A strict-correlation bound on the ground state of three electrons hopping on 9 sites of a Lieb lattice

A finite lattice model has three spin-polarized electrons, at most one per site. The sites are A (0,0), B (1,0), C (2,0), D (3,0), E (1,1), F (0,2), G (1,2), H (1,3), J (1,4):

  A B C D
    E
  F G
    H
    J

The Coulomb pair energy 60/r is rounded to w = 60, 42, 30, 27, 21, 20, 19, 17, 15, 15, 13 at squared distances r² = 1, 2, 4, 5, 8, 9, 10, 13, 16, 17, 20. An attraction −w to each of C, D and J (−90 on the site itself) gives the rounded site energies v = A −65, B −105, C −165, D −163, E −89, F −65, G −78, H −96, J −118. With n_i counting the particles on site i, the Hamiltonian is Ĥ = T + Σ v_i n_i + W, where W is the total repulsion and T hops with amplitude −t = −3 along the bonds AB, BC, BE, CD, EG, FG, GH, HJ. E₀ is its lowest eigenvalue.

Bounds are rounded outwards (lower ones down, upper ones up). Gaps come from the printed numbers.

The pair energies are
   B  C  D  E  F  G  H  J
A 60 30 20 42 30 27 19 15
B    60 30 60 27 30 20 15
C       60 42 21 27 19 15
D          27 17 21 17 13
E             42 60 30 20
F                60 42 27
G                   60 30
H                      60

Upper bounds. Without hopping, the best configuration (list of occupied sites) is CDJ, with repulsion 60 + 15 + 13 = 88 and site energy −446, so E₀ ≤ −358. A trial vector from diagonalizing 84 states gives E₀ ≤ −358.600299, with ⟨n⟩ = A 3×10⁻⁵, B 0.01, C 0.99, D 1.00, E 4×10⁻⁵, F 6×10⁻⁸, G 2×10⁻⁵, H 0.01, J 0.99. Gaps are relative to the 0.600299 that hopping gains.

Lower bounds. For any potential u, Ĥ = (T + Σ (v_i + u_i) n_i) + (W − Σ u_i n_i). The first part describes free fermions, and is at least the sum of its lowest filled levels, which are rounded down here. The second is classical, and is at least its minimum over the 84 configurations.
1. Take u = 0. The filled levels sum to −167.258469 − 160.892070 − 118.405765 = −446.556304. The classical minimum is 48, at ADJ. So E₀ ≥ −398.556304 (gap 6656%).
2. Take u = −v, which leaves bare hopping. The filled levels sum to −6.222940 − 4.854102 − 2.504999 = −13.582041. The classical minimum is 88 − 446 = −358, at CDJ. So E₀ ≥ −371.582041 (gap 2163%).
3. Take the mean field of the trial occupations, Σ_{j≠i} w_ij ⟨n_j⟩, rounded and shifted: u = (36, 75, 47, 44, 60, 36, 49, 66, 0). The filled levels sum to −121.582916 − 118.102272 − 115.519593 = −355.204781. The classical minimum is 67 − 185 = −118, at BDH. So E₀ ≥ −473.204781 (gap 19091%).
4. Maximize over u, which is Kohn–Sham theory with the strictly correlated functional, and round: u = (9, 24, 54, 37, 26, 9, 20, 8, 0). The filled levels sum to −126.584935 − 118.298523 − 110.717588 = −355.601046. The classical minimum is 68 − 71 = −3, at ACH (tied with ACJ, BDJ, CDG, CDH, CDJ, CEJ and DEJ). So E₀ ≥ −358.601046 (gap 0.12%).

Before u is rounded, mixtures of the free ground states and of the classical minima share one density, A ≈0, B 0.01, C 0.99, D 1.00, E ≈0, F ≈0, G ≈0, H 0.01, J 0.99 (uncertified). The determinant of the filled levels is itself a trial state, with energy at most −358.6. The gap of 0.000747 has two sources: the trial vector lies 0.000143 above step 4's sum of levels and 0.000604 above its classical minimum. Three of the vector's likeliest configurations are
configuration | repulsion W | Σu | W − Σu above its minimum | probability
CDJ | 60 + 15 + 13 = 88 | 91 | 0 | 0.980
BDJ | 30 + 15 + 13 = 58 | 61 | 0 | 0.0099
CDH | 60 + 19 + 17 = 96 | 99 | 0 | 0.0097

Changing the hopping, with u optimized anew and each gap relative to that hopping's gain:
t | E₀ ≥, with u = 0 | E₀ ≥, best u | E₀ ≤ | gap
1 | −398.1 | −358.0666793 | −358.0666701 | 0.014%
3 | −398.6 | −358.601046 | −358.600299 | 0.12%
10 | −404.0 | −364.828 | −364.723 | 1.6%
30 | −449.9 | −422.00 | −417.97 | 6.7%
100 | −748.0 | −721.44 | −711.92 | 2.7%